Energy bounds for the spin-1 Heisenberg chain with bonds from the substitution A → AABB, B → A

An infinite chain has spins Sₙ of length 1 (ħ = 1). A bond of type A adds Sₙ·Sₙ₊₁ to H, and one of type B adds 0.5 Sₙ·Sₙ₊₁. The letters are those of the infinite word that A → AABB, B → A generates. Bound the ground-state energy per site, e.

Bounds are rounded outwards (lower ones down, upper ones up). Gaps come from the printed bounds.

The word begins AABBAABBAAAABBAABBAAAABB. The letter counts transform by [[2, 1], [2, 0]], with leading eigenvalue 1 + √3, so A and B have frequencies √3/3 and (3 − √3)/3. Counting longer words in the substituted ones gives theirs likewise. Share each term equally among the windows of three spins that hold it. H is the sum of the windows' operators, so e is at least the mean of their lowest levels.

bonds | frequency | operator | lowest level
AA | (−1 + √3)/2 | 0.5 S₁·S₂ + 0.5 S₂·S₃ | −1.5
AB | (3 − √3)/6 | 0.5 S₁·S₂ + 0.25 S₂·S₃ | −(2 + √7)/4 ≈ −1.16144
BA | (3 − √3)/6 | 0.25 S₁·S₂ + 0.5 S₂·S₃ | −(2 + √7)/4 ≈ −1.16144
BB | (3 − √3)/6 | 0.25 S₁·S₂ + 0.25 S₂·S₃ | −0.75

So e ≥ −1.1985.

On four spins equal shares give −1.2289. Shares may depend on the word, if they still add up along the chain. These optimized and rounded ones do better:

bonds | frequency | operator | lowest level
AAA | (−3 + 2√3)/3 | 0.25 S₁·S₂ + 0.5 S₂·S₃ + 0.25 S₃·S₄ | −1.5
AAB | (3 − √3)/6 | 0.25 S₁·S₂ + 0.5 S₂·S₃ + 0.25 S₃·S₄ | −1.5
ABB | (3 − √3)/6 | 0.25 S₁·S₂ + 0.25 S₂·S₃ | −0.75
BAA | (3 − √3)/6 | 0.25 S₁·S₂ + 0.5 S₂·S₃ + 0.25 S₃·S₄ | −1.5
BBA | (3 − √3)/6 | 0.25 S₂·S₃ + 0.25 S₃·S₄ | −0.75

So e ≥ −1.1831.

On five spins equal shares give −1.1609. These optimized and rounded ones do better:

bonds | frequency | operator | lowest level
AAAA | (−3 + 2√3)/6 | 0.25 S₁·S₂ + 0.25 S₂·S₃ + 0.25 S₃·S₄ + 0.25 S₄·S₅ | −1.4576
AAAB | (−3 + 2√3)/6 | 0.25 S₁·S₂ + 0.5 S₂·S₃ + 0.75 S₃·S₄ + 0.5 S₄·S₅ | −2.8829
AABB | (3 − √3)/6 | 0 | 0
ABBA | (3 − √3)/6 | 0 | 0
BAAA | (−3 + 2√3)/6 | 0.5 S₁·S₂ + 0.75 S₂·S₃ + 0.5 S₃·S₄ + 0.25 S₄·S₅ | −2.8829
BAAB | (2 − √3)/2 | 0.5 S₁·S₂ + S₂·S₃ + S₃·S₄ + 0.5 S₄·S₅ | −4.3097
BBAA | (3 − √3)/6 | 0 | 0

So e ≥ −1.1362.

From above, cut the chain into blocks in symmetrized ground states, so that cut bonds average to zero. For example, open blocks have ground energies −2.000 for A, −1.000 for B, −4.646 for AAA, −3.792 for AAB and −3.229 for ABB. Optimized cuts give e ≤ −0.788 for blocks of up to 2 spins, −0.956 for 4, −1.015 for 6, −1.025 for 8 and −1.056 for 10. With up to six, the main blocks are AAB (54% of the spins) and AAAAB (46%). After 7 substitutions A and B become blocks of 1552 and 568 spins that tile the chain with the frequencies of A and B. On them, matrix-product states of bond dimension 16 have energies of at most −1724.26 and −630.19, so the mean energy over the mean length gives e ≤ −1.110.

In the optimized lower bounds below, each window may pass to the next any operator on their common spins, which can beat the shares printed above. A gap is the distance to −1.110, as a fraction of |e| ≈ 1.110.

spins | words | equal shares | gap | optimized | gap | time
3 | 4 | −1.1985 | 8.0% | −1.1985 | 8.0% | 0.2 s
4 | 5 | −1.2289 | 11% | −1.1831 | 6.6% | 0.4 s
5 | 7 | −1.1609 | 4.6% | −1.135 | 2.3% | 1 s
6 | 8 | −1.172 | 5.6% | −1.134 | 2.2% | 6 s

Hence −1.134 ≤ e ≤ −1.110. The lower bound comes from the optimized windows of six spins in this table, by a separate certificate that is not printed.